Frustrating spins 1/2 on a polyhedron of 4 triangles and 4 quadrilaterals

All 8 sites have spin s = 1/2. H = Σ J Sᵢ·Sⱼ over 14 bonds:
J = 1 on 1–3, 1–5, 2–3, 2–8, 3–4, 3–7, 4–5, 5–6, 6–8, 7–8
J = x on 1–2, 4–6, 5–8, 6–7
As x rises from 0, bound the first point x* at which the ground state's total spin changes.

Bounds are rounded outwards (lower ones down, upper ones up), and the intercepts and slopes of the states' lines are rounded up. Percentages come from the printed bounds.

Write H = A + xB. For x ≤ 0, Lieb–Mattis applies to the sublattices {1,2,4,6,7} and {3,5,8}, of spins 5×1/2 = 5/2 and 3×1/2 = 3/2, so S = 1. Let E be the lowest energy with S = 1, and F that of the other 4 sectors. Certified diagonalization (<0.1 s) gives, at x = 0:
S | multiplets | energy ≥ | slope ⟨B⟩ ≤
0 | 14 | −3.001 | −0.527
1 | 28 | −3.874 | 0.818
2 | 20 | −2.427 | 0.875
3 | 7 | −0.281 | 0.986
4 | 1 | 2.499 | 1.001

Split B into solvable pieces, with S(…) summing spins:
  S₆·S(4,7) ≥ −(1/2)×(1 + 1) = −1
  S₁·S₂ ≥ −(1/2)×(1/2 + 1) = −0.75
  S₅·S₈ ≥ −(1/2)×(1/2 + 1) = −0.75
So B ≥ −1 − 0.75 − 0.75 = −2.5. By Weyl, F ≥ −3.001 − 2.5x while E's state at x = 0 gives E ≤ −3.873 + 0.818x, so x* ≥ 0.872/3.318 ≥ 0.262.

E and F are concave, so they lie above their chords and below their states' lines ⟨A⟩ + x⟨B⟩. The spin holds while one of E's lines is under F's chords, and has changed once one of F's lines is under E's chords. A coarse scan first finds the spin changed at x = 1, so start there.
x = 1: E ≥ −3.355 with line −2.886 − 0.468x, and F ≥ −4.191 (S = 0) with line −2.425 − 1.765x.
  −3.873 + 0.818x minus F's chord is −0.872 at 0 and 1.136 at 1, so x* ≥ 1×0.872/2.008 ≥ 0.43.
  −2.425 − 1.765x minus E's chord is 1.449 at 0 and −0.835 at 1, so x* ≤ 1×1.449/2.284 ≤ 0.64.
x = 0.5: E ≥ −3.501 with line −3.822 + 0.645x, and F ≥ −3.458 (S = 0) with line −2.873 − 1.167x.
  [0, 0.5] is safe: at worst, at 0.5, −3.499 < −3.458.
  −3.822 + 0.645x minus F's chord is −0.0415 at 0.5 and 1.014 at 1, so x* ≥ 0.5 + 0.5×0.0415/1.0555 ≥ 0.519.
  −2.873 − 1.167x minus E's chord is 0.0445 at 0.5 and −0.685 at 1, so x* ≤ 0.5 + 0.5×0.0445/0.7295 ≤ 0.531.
x = 0.535: E ≥ −3.4782 with line −3.811 + 0.6223x, and F ≥ −3.4987 (S = 0) with line −2.8531 − 1.2064x.
  −3.811 + 0.6223x minus F's chord is −0.04185 at 0.5 and 0.0206305 at 0.535, so x* ≥ 0.5 + 0.035×0.04185/0.0624805 ≥ 0.5234.
  −2.8531 − 1.2064x minus E's chord is 0.0447 at 0.5 and −0.020324 at 0.535, so x* ≤ 0.5 + 0.035×0.0447/0.065024 ≤ 0.5241.

So 0.5234 ≤ x* ≤ 0.5241. The width is 0.13% of the lower end, and Weyl's bound reached 50% of that end. To first order in x, S = 0 would cross at (−3.001 + 3.874)/(0.818 + 0.527) ≈ 0.649. Classical spins start to cant near 0.570. Further diagonalization finds a ground state with S = 0 at x = 0.526, 1, 1.5, 2, 3, 5 and 10.